Low levels of a Coulomb, logarithmic and linear potential for charmonium, bounded by tangent power laws

In the continuum in three dimensions, H = −0.625∇² + V(r), in GeV and GeV⁻¹, for two quarks of mass 1.6, with V(r) = −0.25/r + 0.2 ln r + 0.1r. A level (n,ℓ) has n radial nodes and angular momentum ℓ. Bound (0,0), (0,1), (1,0), (0,3), (2,0), (1,2), (0,4), (2,1) and (1,3), with errors relative to each level's kinetic energy.

Bounds are rounded outwards (lower ones down, upper ones up). Errors and gaps come from the printed numbers.

Here V′ = 0.05(5/r² + 4/r + 2) is positive, and V″ = −0.1(5 + 2r)/r³. If V is a convex function of h(r), each tangent c + a h lies below V and bounds every level from below, by min–max. Concavity gives upper bounds. Any contact radius t is valid. The tables round the best t, and give the tangent's a and c, the level in the potential a h, and the bound that results. Errors are measured from the middle of the node count's intervals, in the last table.

For h = −1/r, rV″ + 2V′ = 0.2/r + 0.2 is positive, so V is convex in h. Then a = 0.05(5 + 4t + 2t²) and c = 0.2(1 + t + ln(t)). The Coulomb levels give E ≥ c − 0.4a²/N², with N = n + ℓ + 1. This is best where t³V′ = 0.05t(5 + 4t + 2t²) equals 1.25N².
level | N | t | a | c | level of a h | lower | error
(0,0) | 1 | 1.56 | 0.80536 | 0.6009 | −0.2594 | 0.341 | 36%
(0,1) | 2 | 2.9 | 1.671 | 0.9929 | −0.2792 | 0.713 | 25%
(1,0) | 2 | 2.9 | 1.671 | 0.9929 | −0.2792 | 0.713 | 63%
(0,3) | 4 | 5.1 | 3.871 | 1.5458 | −0.3746 | 1.171 | 15%
(2,0) | 3 | 4.1 | 2.751 | 1.3022 | −0.3364 | 0.965 | 73%
(1,2) | 4 | 5.1 | 3.871 | 1.5458 | −0.3746 | 1.171 | 40%
(0,4) | 5 | 6.1 | 5.191 | 1.7817 | −0.4311 | 1.350 | 12%
(2,1) | 4 | 5.1 | 3.871 | 1.5458 | −0.3746 | 1.171 | 61%
(1,3) | 5 | 6.1 | 5.191 | 1.7817 | −0.4311 | 1.350 | 34%

For h = r², rV″ − V′ = −0.75/r² − 0.4/r − 0.1 is negative, so V is concave in h. Then a = 0.025(5 + 4t + 2t²)/t³ and c = 0.025(−15/t − 4 + 2t + 8 ln(t)). The oscillator gives E ≤ c + M√(0.625a), with M = 4n + 2ℓ + 3. This is best where t³V′ = 0.05t(5 + 4t + 2t²) equals 0.3125M².
level | M | t | a | c | level of a h | upper | error
(0,0) | 3 | 2.3 | 0.05092 | 0.0185 | 0.5352 | 0.554 | 39%
(0,1) | 5 | 3.5 | 0.02536 | 0.2184 | 0.6295 | 0.848 | 18%
(1,0) | 7 | 4.6 | 0.01688 | 0.3537 | 0.7190 | 1.073 | 38%
(0,3) | 9 | 5.6 | 0.01283 | 0.4576 | 0.8059 | 1.264 | 8.7%
(2,0) | 11 | 6.5 | 0.010514 | 0.5417 | 0.8917 | 1.434 | 35%
(1,2) | 11 | 6.5 | 0.010514 | 0.5417 | 0.8917 | 1.434 | 20%
(0,4) | 11 | 6.5 | 0.010514 | 0.5417 | 0.8917 | 1.434 | 6.8%
(2,1) | 13 | 7.4 | 0.008891 | 0.6196 | 0.9691 | 1.589 | 28%
(1,3) | 13 | 7.4 | 0.008891 | 0.6196 | 0.9691 | 1.589 | 17%

For h = r, V″ = −0.1(5 + 2r)/r³ is negative, so V is concave in h. Then a = 0.05(5/t² + 4/t + 2) and c = 0.1(−5/t − 2 + 2 ln(t)). By scaling, E ≤ c + 0.625ε(1.6a)^(2/3), where ε is a node-count bound for −∇² + r.
level | ε | t | a | c | level of a h | upper | error
(0,0) | 2.3382 | 2.1 | 0.2519 | −0.2897 | 0.7974 | 0.508 | 22%
(0,1) | 3.3613 | 3.4 | 0.18045 | −0.1023 | 0.9177 | 0.816 | 8.2%
(1,0) | 4.088 | 4.3 | 0.1600324 | −0.0246 | 1.0303 | 1.006 | 19%
(0,3) | 5.051 | 5.5 | 0.14463 | 0.0500 | 1.1899 | 1.240 | 2.7%
(2,0) | 5.5206 | 6.1 | 0.13951 | 0.0797 | 1.2696 | 1.350 | 15%
(1,2) | 5.6298 | 6.2 | 0.13876 | 0.0843 | 1.2901 | 1.375 | 6.8%
(0,4) | 5.7945 | 6.4 | 0.13735352 | 0.093135 | 1.318872 | 1.4121 | 1.8%
(2,1) | 6.2077 | 6.9 | 0.13424 | 0.1138 | 1.3915 | 1.506 | 9.9%
(1,3) | 6.3322 | 7.1 | 0.133128 | 0.1216 | 1.4115 | 1.534 | 4.9%

A validated node count gives the true levels. They are shown with the gap between the best bounds above, the uncertified kinetic energy and mean radius, and the local power 1 + rV″/V′ there:
level | E between | envelope gap | ⟨T⟩ | ⟨r⟩ | power
(0,0) | 0.4440 and 0.4441 | 59% | 0.285 | 2.06 | 0.16
(0,1) | 0.7904 and 0.7905 | 33% | 0.312 | 3.37 | 0.43
(1,0) | 0.9377 and 0.9378 | 82% | 0.358 | 4.20 | 0.53
(0,3) | 1.2294 and 1.2295 | 17% | 0.398 | 5.48 | 0.63
(2,0) | 1.2833 and 1.2834 | 89% | 0.435 | 5.98 | 0.66
(1,2) | 1.3453 and 1.3454 | 47% | 0.434 | 6.17 | 0.67
(0,4) | 1.40401 and 1.40402 | 14% | 0.441 | 6.40 | 0.68
(2,1) | 1.4595 and 1.4596 | 71% | 0.470 | 6.87 | 0.70
(1,3) | 1.5106 and 1.5107 | 39% | 0.474 | 7.05 | 0.71

Of the eight steps between these levels in order of energy, the envelopes prove (0,0) < (0,1) and (1,0) < (0,3). Convexity in −1/r itself (Baumgartner–Grosse–Martin) puts (1,0) above (0,1), (1,2) above (0,3), (2,1) above (1,2) and (1,3) above (0,4), in fact by 0.15, 0.12, 0.11 and 0.11. Concavity in r² puts (2,0) below (1,2), (1,2) below (0,4) and (2,1) below (1,3), in fact by 0.062, 0.059 and 0.051.